Borromean windows of AABB and its parts, in soft-core wells

Particles move in the three-dimensional continuum at zero total momentum, with H = Σkᵢpᵢ² + gΣxᵢⱼ v(rᵢⱼ), p = −i∇ and v(r) = 2 exp(−(r/0.5)²) − exp(−r²). Here k = ħ²/2m is 1 for A and 1/2 for B, and x is 0 for AA, 1 for AB and 0 for BB. Like particles are bosons. For AAB, ABB and AABB, numbered as written, bound the critical g above which H has negative spectrum. Which can be bound while none of their parts is?

Bounds are rounded outwards (lower ones down, upper ones up), which can only narrow a proved window. The table's ratios come from the printed bounds, and are also rounded outwards.

Counting nodes at zero energy shows that p² + gv first binds at g₀ ∈ [4.1876, 4.1877]. So a pair binds at g₀(kᵢ + kⱼ)/x, which is in [6.281, 6.282] for AB.
If the kinetic energy T is at least Σaᵢⱼpᵢⱼ², with each pᵢⱼ conjugate to rᵢⱼ, then H ≥ 0 for g ≤ g₀ min(a/x). The naive shares (kᵢ + kⱼ)/(number of bodies − 1) drop each pair's overall motion, and Hall and Post's (kᵢ + kⱼ)(mᵢ + mⱼ)/Σm do not. Better still, take a simplex with squared edges Dᵢⱼ, put (Dⱼₗ − Dᵢₗ)/2Dᵢⱼ of each spectator's pₗ into pᵢⱼ, match T whenever pᵢ = −pⱼ and the rest vanish, and tune D until a is nearly proportional to x. Shares and their equations are exact rationals, used unrounded, and decimals of a/x are rounded down. In the other direction, a trial state has negative energy above g = ⟨T⟩/⟨−Σxv⟩.

AAB. For AB, the naive a/x = 3/4 gives 3.140, and Hall and Post's 9/8 gives 4.711. Edges D₁₂ = 43 and D₁₃ = 26 give p₁₂ = (p₁ − p₂)/2 and p₁₃ = (p₁ − p₃)/2 − (17/52)p₂. Matching needs
a₁₂ + 1.3676 a₁₃ ≈ 2
(1/4) a₁₂ + 1.0300 a₁₃ ≈ 1.5
so T ≈ 0.01236 p₁₂² + 1.453 (p₁₃² + p₂₃²). Now a/x ≥ 1.453, and nothing binds up to 6.084.

ABB. For AB, the naive a/x = 3/4 gives 3.140, and Hall and Post's 9/10 gives 3.768. Edges D₁₂ = 17 and D₂₃ = 21 give p₁₂ = (p₁ − p₂)/2 + (2/17)p₃ and p₂₃ = (p₂ − p₃)/2. Matching needs
1.1462 a₁₂ + (1/4) a₂₃ ≈ 1.5
0.7630 a₁₂ + a₂₃ ≈ 1
so T ≈ 1.308 (p₁₂² + p₁₃²) + 0.001811 p₂₃². Now a/x ≥ 1.308, and nothing binds up to 5.477.

AABB. For AB, the naive a/x = 1/2 gives 2.093, and Hall and Post's 3/4 gives 3.140. Edges D₁₂ = 71, D₁₃ = 52 and D₃₄ = 50 give p₁₂ = (p₁ − p₂)/2, p₁₃ = (p₁ − p₃)/2 − (19/104)p₂ − (1/52)p₄ and p₃₄ = (p₃ − p₄)/2. Matching needs
a₁₂ + 1.8643 a₁₃ ≈ 2
(1/4) a₁₂ + 1.3970 a₁₃ + (1/4) a₃₄ ≈ 1.5
0.9246 a₁₃ + a₃₄ ≈ 1
so T ≈ 0.001982 p₁₂² + 1.072 (p₁₃² + p₁₄² + p₂₃² + p₂₄²) + 0.009116 p₃₄². Now a/x ≥ 1.071, and nothing binds up to 4.484.

Sums of correlated Gaussians (their number and time in brackets) give upper bounds. A cluster also has negative spectrum once any part of it does, which gives the better upper bound 6.282 for AAB (from AB). The last column is the critical g relative to the g at which one of the cluster's pairs first binds, so it is at most 1.
cluster | critical g ≥ | ≤, small basis | ≤, large basis | ratio
AAB | 6.084 | 6.312 (8, 0.1 s) | 6.286 (32, 0.8 s) | [0.968, 1.000]
ABB | 5.477 | 6.141 (8, 0.1 s) | 6.077 (32, 0.7 s) | [0.871, 0.968]
AABB | 4.484 | 5.452 (10, 0.4 s) | 5.417 (48, 8.1 s) | [0.713, 0.863]
For AAB no window below the pair's 6.281 is proved. ABB is bound with no bound part for 6.077 < g ≤ 6.281. AABB is bound with no bound part for 5.417 < g ≤ 5.477.